A Delsarte–Yudin test of the axes through a cyclic code of length 12 and dimension 8 over GF(2) as a ground state of −r on ℝP¹¹

N = 128 undirected axes in ℝ¹² act as classical particles. Two at an angle θ have the distance r = sin θ. The energy E sums −r over all 8128 pairs, and E₀ is its minimum. The candidate is the axes through the sequences of length 12 over GF(2) that obey the linear recurrence with characteristic polynomial z⁸ + z⁷ + z⁶ + z² + z + 1, with each symbol replaced by ±1 and the whole vector normalized.

Bounds are rounded outwards (lower ones down, upper ones up). Unlike other decimals, differences from a bound (also as percentages) use its printed value.

Words that differ in w places have the inner product 1 − (1/6)w. The code is linear, and listing it gives each word's partners as 6 at w = 2, 63 at w = 4, 116 at w = 6, 63 at w = 8, 6 at w = 10, 1 at w = 12. Opposite points share an axis, so the counts at ± each inner product are added and halved.

With t = cos²θ, a pair has f(t) = −(1 − t)^(1/2). The zonal polynomials of ℝP¹¹ are P₁ = (12t − 1)/11, P₂ = (224t² − 84t + 3)/143, P₃ = (384t³ − 288t² + 48t − 1)/143, P₄ = (12672t⁴ − 14784t³ + 5040t² − 504t + 7)/2431, … Decimals are calculated from unrounded values, and then rounded.
t | partners n | f | P₁ | P₂ | P₃ | P₄
0 | 58 | −1 | −1/11 | 3/143 | −1/143 | 7/2431
1/9 | 63 | −0.942809 | 1/33 | −289/11583 | 317/34749 | −3737/1772199
4/9 | 6 | −0.745356 | 13/33 | 73/1053 | −691/34749 | −127/12393
So E/N = ½ Σ n f = −60.93455. The candidate's structure factors S_k = 1 + Σ n P_k are S₁ = 0, S₂ = 4096/3861, S₃ = 12160/11583, S₄ = 574592/590733, so it's a 1-design. Any configuration's S_k are sums of squares, and for h = Σ c_k P_k,
2E/N = 128c₀ − h(1) + Σ n (f − h) + Σ_(k≥1) c_k S_k.
A bound needs h ≤ f and c₁, c₂, … ≥ 0.

Interpolating f at its own 0, 1/9, 1/9, 4/9, 4/9 gives Newton coefficients −1, 0.5147186, 0.1405031, 0.1025641, 0.1019825, and h = −0.9556303 + 0.5142898 P₁ + 0.1300073 P₂ + 0.05718338 P₃ + 0.01956436 P₄. It proves E₀/N ≥ −61.0431, and misses the candidate by (c₂S₂ + c₃S₃ + c₄S₄)/2 ≈ 0.11.

In an ideal 2-design, the 127 partners would have Σt = 29/3, Σt² = 9/7. Radau quadrature puts them at 0 and the root of 203t − 27, that is at 0, 0.133, with weights 54.32, 72.68. Let h touch f nearby. The divided differences of f at 0, 1/5, 1/5 are
order 0: −1, −0.8944272, −0.8944272
order 1: 0.527864, 0.559017
order 2: 0.1557647
Newton's products expand as
t = 1/12 + (11/12) P₁
t(t − 1/5) = 1/840 + (77/480) P₁ + (143/224) P₂
So h = −0.9558259 + 0.5088626 P₁ + 0.0994391 P₂. The slack f − h = t(t − 1/5)² f⁽³⁾(ξ)/6 is nonnegative, like every derivative of f. Hence E₀/N ≥ (128c₀ − h(1))/2 ≈ (128 × (−0.9558259) − (−0.3475242))/2, and
−60.9991 ≤ E₀/N ≤ −60.9345.

These bounds differ by 0.0646, which is 26% of the 0.253 saved over random positions. Of the slack, 3.8% comes from t = 1/9, 14.5% from t = 4/9 and 81.7% from S₂. The candidate is not a ground state: numerical descent reaches a verified E/N ≤ −60.9959, which is below the candidate's E/N by 0.0614, or 95% of the gap. So −60.9991 ≤ E₀/N ≤ −60.9959.

Lower degrees give −61.04 (degree 1, contacts at 0.076).